Bosons with frustrated hopping on the honeycomb lattice with second neighbours at filling 1

Each site of the infinite honeycomb lattice with second neighbours (short bonds to first and long bonds to second neighbours) holds any number of bosons, n = b†b. A site has 3 short bonds and 6 long bonds.
H = Σ_short K_ij + ¼ Σ_long K_ij + Σ u_i, with K_ij = b_i†b_j + h.c. and u = (3/2)n(n − 1).
Bound e, the lowest energy per site at mean density ⟨n⟩ = 1.

Bounds and percentage ranges are rounded outwards (lower ends down, upper ends up). Gaps and other percentages come from the printed numbers.

Anderson's bound writes H as a sum of overlapping cluster Hamiltonians h, each at least its lowest level. A chemical potential handles the density: replacing u by v = u + 2n shifts e by 2. Each h conserves N = Σ n, so small N can be diagonalized (levels at or near the minimum are rounded down, to certified floors). For the tail of large N, h is bounded by a sum of one-site floors, since ±K_ij ≤ n_i + n_j.
A short bond has h = K₁₂ + (2/9)(v₁ + v₂). On |0, 2⟩, |1, 1⟩, |2, 0⟩ it is [14/9, √2, 0; √2, 8/9, √2; 0, √2, 14/9]. For N = 0…4 the lowest levels are 0, −0.556, −0.8054, −0.737, −0.346. For whole n the floor is (1/3)n² − (8/9)n ≥ 0.7n − 83/45 on each end, so h ≥ 0.7N − 166/45, which is at least −0.1889 from N = 5 on.
A long bond has 1/4 times the h of a short bond.
So e ≥ −2 + 3/2 × (−0.8054) + 3 × (−0.2014) ≥ −3.813.

Trial states bound e from above. The best Gutzwiller product of one-site states that was found has probabilities P(0), P(1), … ≈ 0.214, 0.588, 0.184, 0.014, <0.001, … with |⟨b⟩| = 0.91; its phases are optimized over a 8-site cell. From its unrounded amplitudes, on-site energy 0.6873 and hopping −1.4467 give e ≤ −0.759. Products of clusters of 2 sites, holding 1/3 of the short bonds, give −0.806. Those of 3 and 2 sites, holding 5/12 of the short bonds and 1/12 of the long bonds, give −0.807. Those of 4 sites, holding 1/2 of the short bonds and 1/6 of the long bonds, give −0.822.

In the table, a cluster's bonds first have equal weights within a class, each with its share of its ends. Then each u, n and bond gets its own weight. The chemical potential is optimized for every entry. Sectors up to the listed N are certified one by one. A 4-clique is four mutually bonded sites. An asterisk means that the tail's floor is reached, so a higher N could do better. Gaps from the reweighted bounds to −0.822 are relative to T = 1.43, the size of the hopping energy in the cluster product.
clusters | sites | N ≤ | states in the largest sector | e ≥ (equal) | e ≥ (reweighted) | gap | seconds
bonds | 2, 2 | 24 | 25 | −3.813 | −3.813 | 209% | 0.4
pairs of adjacent bonds of one class | 3, 3 | 8 | 45 | −3.629 | −3.623 | 196% | 0.3
triangles | 3, 3, 3 | 10 | 66 | −2.681 | −1.628 | 56% | 1
4-cliques | 4 | 21 | 2024 | −1.276 | −1.142* | 22% | 15

For the 4-cliques, leaving the weights of n or of u unoptimized gives −1.184 or −1.257. With all weights free, also making equivalent sites agree on every P(n) up to n = 4 gives −1.097. Thus −1.097 ≤ e ≤ −0.822, and the Gutzwiller bound is too high by 4.4% to 24% of T.

With the hopping scaled by s, using reweighted 4-cliques:
s | e ≥ | Gutzwiller e ≤ | its largest |⟨b⟩|
1/4 | −0.156 | 0.000 | 0
1/2 | −0.433 | −0.121 | 0.75
3/4 | −0.759 (limited by the tail) | −0.413 | 0.87
5/4 | −1.523 (limited by the tail) | −1.131 | 0.94
3/2 | −1.939 (limited by the tail) | −1.518 | 0.95
2 | −2.812 (limited by the tail) | −2.319 | 0.97
As e is concave in s, the true hopping energy at s = 1 is at least (−2.812 + 0.822)/1 = −1.99 and at most (−0.822 + 0.156)/0.75 = −0.888.